¹³⁵I in the g7/2–d5/2–d3/2–h11/2–s1/2 shell model with a surface delta force

¹³⁵I is modelled as three protons outside an inert ¹³²Sn core, in the finite basis of the orbits 0g7/2, 1d5/2, 1d3/2, 0h11/2 and 2s1/2 at ε = 0, 1, 2.4, 2.8 and 3 MeV. They interact only through the surface delta force −4πA δ(Ω₁₂), with all radial integrals set to 1 and A = 0.12 MeV. Bound the ground-state energy E, the lowest of 448 levels.

Bounds are rounded outwards (lower ones down, upper ones up). Gaps come from the printed numbers, and each set of other percentages is rounded to sum to 100%, counting any unlisted rest.

Some diagonal elements of the interaction V, in MeV:
g7/2–g7/2, J = 0, 2, 4, 6: −0.48, −0.11, −0.06, −0.03
g7/2–d5/2, J = 1…6: 0, −0.03, 0, −0.06, 0, −0.17
g7/2–d3/2, J = 2…5: −0.25, 0, −0.08, 0
d5/2–d5/2, J = 0, 2, 4: −0.36, −0.08, −0.03
d5/2–d3/2, J = 1…4: 0, −0.04, 0, −0.14
d3/2–d3/2, J = 0, 2: −0.24, −0.05
Between J = 0 pairs in g7/2, d5/2, d3/2, h11/2, s1/2, V ≈ [−0.48, −0.42, −0.34, −0.59, −0.24; −0.42, −0.36, −0.29, −0.51, −0.21; −0.34, −0.29, −0.24, −0.42, −0.17; −0.59, −0.51, −0.42, −0.72, −0.29; −0.24, −0.21, −0.17, −0.29, −0.12].

Average over all determinants of (g7/2)³. Pair counts times means of the unrounded V are 3·(−0.069) for g7/2–g7/2. With Σε = 0, this centroid gives E ≤ −0.20.

H is the sum over 3 pairs of V + (ε₁ + ε₂)/2, whose lowest eigenvalues are at least −0.928 (J = 0⁺), −0.219 (J = 2⁺), −0.090 (J = 4⁺) and −0.042 (J = 6⁺). So E ≥ 3·(−0.928) ≥ −2.79. By Sasaki's bound one pair state holds at most (3 − 1)/2 = one pair, so filling the multiplets gives E ≥ 1·(−0.928) + 2·(−0.219) ≥ −1.37.

Minimizing ⟨H⟩ over two-body density matrices that obey necessary conditions gives a lower bound. Coupled to good angular momentum, the matrix has 160 entries. D, Q and G require ⟨O†O⟩ ≥ 0 for O = aa, a†a† and a†a, and T1 and T2 require ⟨O†O + OO†⟩ ≥ 0 for a†a†a† and a†a†a, in blocks labelled by the rank and parity of O. Where a row's optimum clearly violates a block not yet imposed, one is named.
conditions | blocks, largest size | E ≥ | gap | violated eigenvalue | time
D | 17, 9 | −2.79 | 111% | G(1⁺): −0.28 | 0.1 s
DQ | 34, 9 | −2.79 | 111% | G(1⁺): −0.28 | 0.2 s
DG | 37, 14 | −1.03 | 19% | – | 0.3 s
DQG | 54, 14 | −1.03 | 19% | – | 0.3 s
+T1 | 81, 37 | −1.03 | 19% | – | 2 s
+T2 | 112, 118 | −1.03 | 19% | – | 25 s
From above, Hartree–Fock (0.6 s) gives −0.31 and diagonalization in the better parity sector (245 states, 30 ms) gives −0.66. So −1.03 ≤ E ≤ −0.66 MeV, with the lower bound from the DG row, whose own certificate isn't printed. Gaps to that upper bound are shares of 1.92 MeV, the depth of V's lowest eigenvalue.

In the trial state, the DQG certificate's squares make up its gap of 0.37 MeV (G 99%, D 1%). Of its 20 G blocks, these matter most. Listed, from unrounded values, are the lowest eigenvalue at the DQ optimum, the MeV lost if the block is dropped, its squares' value in the trial state, and the main transitions in its leading square.
block | eigenvalue | loss | value | transitions
(1⁺) | −0.28 | 0.058 | 0.13 | 96% h11/2→h11/2
(5⁺) | −0.28 | 0.047 | 0.08 | 95% h11/2→h11/2
(3⁺) | −0.28 | 0.044 | 0.11 | 87% h11/2→h11/2, 5% g7/2→g7/2

The orbits' occupations (uncertified), and the number of pairs in the fullest J = 0 state, with I the total spin:
optimum | g7/2 | d5/2 | d3/2 | h11/2 | s1/2 | pairs | ⟨I²⟩
DQ | 2.27 | 0.39 | 0.09 | 0.21 | 0.03 | 3.00 | −47.2
DQG | 2.78 | 0.14 | 0.02 | 0.05 | 0.01 | 1.33 | 0.0
+T1 | 2.78 | 0.14 | 0.02 | 0.05 | 0.01 | 1.33 | 0.0
+T2 | 2.79 | 0.14 | 0.02 | 0.05 | 0.01 | 1.33 | 0.01
Hartree–Fock | 3.00 | 0.002 | <0.001 | 0 | 0 | 0.25 | 14.8
diagonalization | 2.87 | 0.08 | 0.01 | 0.03 | 0.005 | 0.76 | 15.8
The +T2 optimum is still no state, as an odd number of nucleons has ⟨I²⟩ ≥ 3/4.

The lowest level of each of these spins, with the same H, has these two lower bounds and upper bound:
I | DQG | +T2 | E ≤
1/2 | −1.03 | −1.02 | 0.72
3/2 | −1.01 | −0.98 | −0.25
5/2 | −0.97 | −0.92 | −0.31
7/2 | −0.91 | −0.83 | −0.66
9/2 | −0.83 | −0.71 | −0.19
11/2 | −0.69 | −0.56 | −0.21
13/2 | −0.52 | −0.38 | 0.72
These figures can't order I = 1/2, 3/2, 5/2 or 9/2 against I = 7/2. Above the I = 7/2 level, I = 11/2 lies at 0.10 to 0.62 and I = 13/2 lies at 0.28 to 1.55 MeV.